The magnetization curve of the spin-1 Heisenberg trimerized chain

Each cell n ∈ ℤ has spins aₙ, bₙ and cₙ of length 1 (ħ = 1), and

H = H₀ − h Sᶻ_total, with H₀ = Σₙ [aₙ·bₙ + bₙ·cₙ + 0.25 cₙ·aₙ₊₁].

Bound M, the ground state's Sᶻ per cell, for h ≥ 0.

Bounds on energies, M and h are rounded outwards (lower ones down, upper ones up). Widths come from the printed bounds.

Let e(h) be the ground-state energy per cell. At h = 1.75, the translates of

K = 0.75 a₁·b₁ + 0.25 a₂·b₂ + b₁·c₁ + 0.25 c₁·a₂ − aᶻ₁ − 0.75 aᶻ₂ − 1.5 bᶻ₁ − 0.25 bᶻ₂ − 1.75 cᶻ₁

add up to H. The lowest sectors of K begin at −4.646 for total Sᶻ = 1 (45 states), −4.6873 for 2 (30), −4.559 for 3 (15) and −4.226 for 4 (5). So e(1.75) ≥ −4.688.

Below, L ≤ e comes in the same way from clusters of up to seven spins, with optimized weights. These are separate certificates, which are not printed, and L(1.75) = −4.6418 improves on the bound from K. A matrix-product state with ⟨H₀⟩ ≤ ε and magnetization m (both rounded safely) gives e ≤ U = ε − hm, rounded up. Reversing all spins shows that M ≥ 0 for h > 0. A ground state at h is a trial state at h′, so (h′ − h)M ≤ U(h) − L(h′), and the best h′ on each side gives the last column. A cluster certificate proves M = 3 for h > 3.187.

h | ε | m | U | L | proved M
0 | −3.2408 | 0 | −3.2408 | −3.266 | within ±0.24
0.25 | −3.1911 | 0.2918 | −3.264 | −3.3 | 0 to 0.60
0.5 | −3.0152 | 0.7589 | −3.3946 | −3.414 | 0.37 to 0.99
0.75 | −2.8839 | 1 | −3.6339 | −3.6399 | 0.87 to 1.01
1 | −2.8839 | 1 | −3.8839 | −3.8871 | 0.976 to 1.010
1.25 | −2.8839 | 1 | −4.1339 | −4.1369 | 0.988 to 1.016
1.5 | −2.8839 | 1 | −4.3839 | −4.3885 | 0.993 to 1.032
1.75 | −2.8839 | 1 | −4.6339 | −4.6418 | 0.99 to 1.17
2 | −2.125 | 1.3914 | −4.9078 | −4.924 | 1.06 to 1.76
2.25 | −0.8417 | 2 | −5.3417 | −5.346 | 1.67 to 2.01
2.5 | −0.8417 | 2 | −5.8417 | −5.844 | 1.982 to 2.012
2.75 | −0.8417 | 2 | −6.3417 | −6.3445 | 1.991 to 2.023
3 | −0.4032 | 2.1465 | −6.8427 | −6.8474 | 1.99 to 2.63
3.25 | 2.25 | 3 | −7.5 | −7.5 | 3

The trial energy −2.8839 − h exceeds L(0.75) by at most 0.006 and L(1.75) by at most 0.0079, so 1 − 0.006/(h − 0.75) ≤ M ≤ 1 + 0.0079/(1.75 − h) in between. For 1 ≤ h ≤ 1.5, this keeps M within 0.976 to 1.032, where 1 is 1/3 of saturation. The trial state at h = 0.75 has, averaged over n, ⟨aᶻₙ⟩ = 0.695, ⟨bᶻₙ⟩ = −0.389, ⟨cᶻₙ⟩ = 0.695, ⟨aₙ·bₙ⟩ = −1.485, ⟨bₙ·cₙ⟩ = −1.485 and ⟨cₙ·aₙ₊₁⟩ = 0.346.

The trial energy −0.8417 − 2h exceeds L(2.25) by at most 0.0043 and L(3) by at most 0.0057, so 2 − 0.0043/(h − 2.25) ≤ M ≤ 2 + 0.0057/(3 − h) in between. For 2.375 ≤ h ≤ 2.625, this keeps M within 1.965 to 2.016, where 2 is 2/3 of saturation. The trial state at h = 2.25 has, averaged over n, ⟨aᶻₙ⟩ = 0.813, ⟨bᶻₙ⟩ = 0.374, ⟨cᶻₙ⟩ = 0.813, ⟨aₙ·bₙ⟩ = −0.491, ⟨bₙ·cₙ⟩ = −0.491 and ⟨cₙ·aₙ₊₁⟩ = 0.563.

At h = 1.25, the rows 0.75 and 1.75 give (−3.6399 + 4.1339)/0.5 ≤ M ≤ (−4.1339 + 4.6418)/0.5. That interval depends on the cluster (a run of sites in the order a₁, b₁, c₁, a₂, …) as follows.

best of up to three clusters of each length, by the sum of both L | L(0.75) | L(1.75) | M(1.25) | width, as a part of saturation | time
a₁…a₂ | −3.668 | −4.682 | 0.93 to 1.10 | 5.7% | 0.06 s
c₁…a₃ | −3.659 | −4.66 | 0.94 to 1.06 | 4.0% | 0.1 s
a₁…c₂ | −3.647 | −4.647 | 0.973 to 1.027 | 1.8% | 0.2 s
first table (up to 7 spins) | −3.6399 | −4.6418 | 0.988 to 1.016 | 0.93% | 0.9 s

The rounded table can't prove an exactly flat plateau, but it limits how wide one can be. A state of magnetization M has ⟨H₀⟩ ≥ L + hM for every row of the first table. To be a ground state it must lie at or below every trial energy, which is possible only between the fields listed here for chosen values of M.

M | ⟨H₀⟩ ≥ | lowest h | highest h
0 | −3.266 | 0 | (−3.1911 + 3.266)/0.2918 ≤ 0.26
1 | −2.8869 | (−2.8869 + 3.0152)/(1 − 0.7589) ≥ 0.53 | (−2.125 + 2.8869)/(1.3914 − 1) ≤ 1.95
2 | −0.844 | (−0.844 + 2.125)/(2 − 1.3914) ≥ 2.10 | (−0.4032 + 0.844)/(2.1465 − 2) ≤ 3.01